12 repelling beads joined by 11 springs into a tree

Classical beads a to l move in a plane. Each of the springs ab, bc, bl, cd, cg, cj, de, df, gh, gi, jk has the energy r²/2, and each of the 66 pairs of beads adds −ln r, r being their distance. Springs can cross. Enclose the lowest energy E₀.

Bounds are rounded outwards (lower ones down, upper ones up), the best c down, and energies in other dimensions up. Unless stated otherwise, gaps come from the printed bounds.

For any w > 0, −ln r ≥ m(w) − wr²/2 with m = (1 + ln w)/2, and equality at w = 1/r². Giving each pair a weight w leaves Σ m(w) plus a quadratic form in the positions, with the matrix Ω = L − L(w), where L is the springs' graph Laplacian and L(w) that of the weights. So Ω ⪰ 0 proves E₀ ≥ Σ m(w).

Equal weights. The degrees are 1, 3, 4, 3, 1, 1, 3, 1, 1, 2, 1, 1, and det(λ − L) = λ(λ − 1)³(λ − 2)(λ − 3)(λ² − 4λ + 1)²(λ² − 6λ + 2). Its lowest nonzero root, 0.2679, must cover the eigenvalue 12w of L(w), so w = 0.02232 (rounded down) and E₀ ≥ −92.48.

Paths. There are 11, 16, 21, 18 pairs at graph distances D = 1, 2, 3, 4. Try w = c/D². By Cauchy–Schwarz a pair's r² is at most D times the sum of r² along a shortest path, so it loads each spring there by c/D, shared equally among such paths. The loads, divided by c, are
bc cd cg: 1 + 5/2 + 11/3 + 10/4 = 9.6667
cj: 1 + 4/2 + 9/3 + 6/4 = 7.5
ab bl de df gh gi: 1 + 2/2 + 3/3 + 5/4 = 4.25
jk: 1 + 1/2 + 3/3 + 6/4 = 4
Loads up to 1 keep Ω ⪰ 0, so c ≈ 0.1034. The unrounded c gives m ≈ −0.6343, −1.3275, −1.7330, −2.0206 and E₀ ≥ −100.99. Testing Ω directly allows c = 0.1744, for −83.75.

Free weights. E is convex in the Gram matrix of the beads, so its minimum in 11 dimensions is easy to find, and its unrounded distances give the best w, here rounded down.
pairs | D | r | w | m | r in 2D
ab bl de df gh gi | 1 | 1.826 | 0.299 | −0.1037 | 1.81–1.84
bc cd cg | 1 | 3.454 | 0.0838 | −0.7397 | 3.42–3.52
cj | 1 | 2.646 | 0.142 | −0.4760 | 2.52
jk | 1 | 1.790 | 0.311 | −0.0840 | 1.78
ac ce cf ch ci cl | 2 | 5.091 | 0.0385 | −1.1285 | 5.06–5.20
al ef hi | 2 | 1.953 | 0.262 | −0.1697 | 1.83
bd bg dg | 2 | 5.800 | 0.0297 | −1.2583 | 5.26–6.97
bj dj gj | 2 | 4.838 | 0.0427 | −1.0768 | 4.02–5.94
ck | 2 | 4.437 | 0.0508 | −0.9899 | 4.30
ad ag be bf bh bi dh di dl eg fg gl | 3 | 7.213 | 0.0192 | −1.4764 | 6.07–8.69
aj ej fj hj ij jl | 3 | 6.274 | 0.0254 | −1.3365 | 4.99–7.56
bk dk gk | 3 | 6.254 | 0.0255 | −1.3345 | 5.14–7.72
ae af ah ai eh ei el fh fi fl hl il | 4 | 8.507 | 0.0138 | −1.6415 | 6.45–10.35
ak ek fk hk ik kl | 4 | 7.510 | 0.0177 | −1.5171 | 5.58–9.33
Ω has the diagonal 0.264, 2.114, 3.325, 2.114, 0.264, 0.264, 2.114, 0.264, 0.264, 1.267, 0.456, 0.264, and exact elimination finds only the positive pivots 0.264, 0.251, 0.680, 1.45, 0.002, 0.002, 1.05, 0.001, 0.001, 0.02, 0.0004. So E₀ ≥ −77.22. Weights of 14 digits (0.01 s) give −77.17, and with the best of 150 descents in 2D,
−77.17 ≤ E₀ ≤ −75.86.

Relative to the spring energy, which the virial theorem fixes at 33, the gap is 50% with equal weights, 76% with paths, 24% with the best c and 4.0% with free weights. The relaxed optimum spans 6 dimensions (numerically), with Σx² = 87.3, 87.3, 37.1, 1.91, 1.91, 1.91 along its principal axes. The trial has Σx² = 128, 91.9. Of the gap, from unrounded values, 0.2% is the quadratic form Ω, and the tangents lose 99.8%, led by the rows of ae (23.7%), ak (20.9%) and ad (18.3%). The best energies found in 1D (−63.99) and in 3D (−77.09) obey the same bound.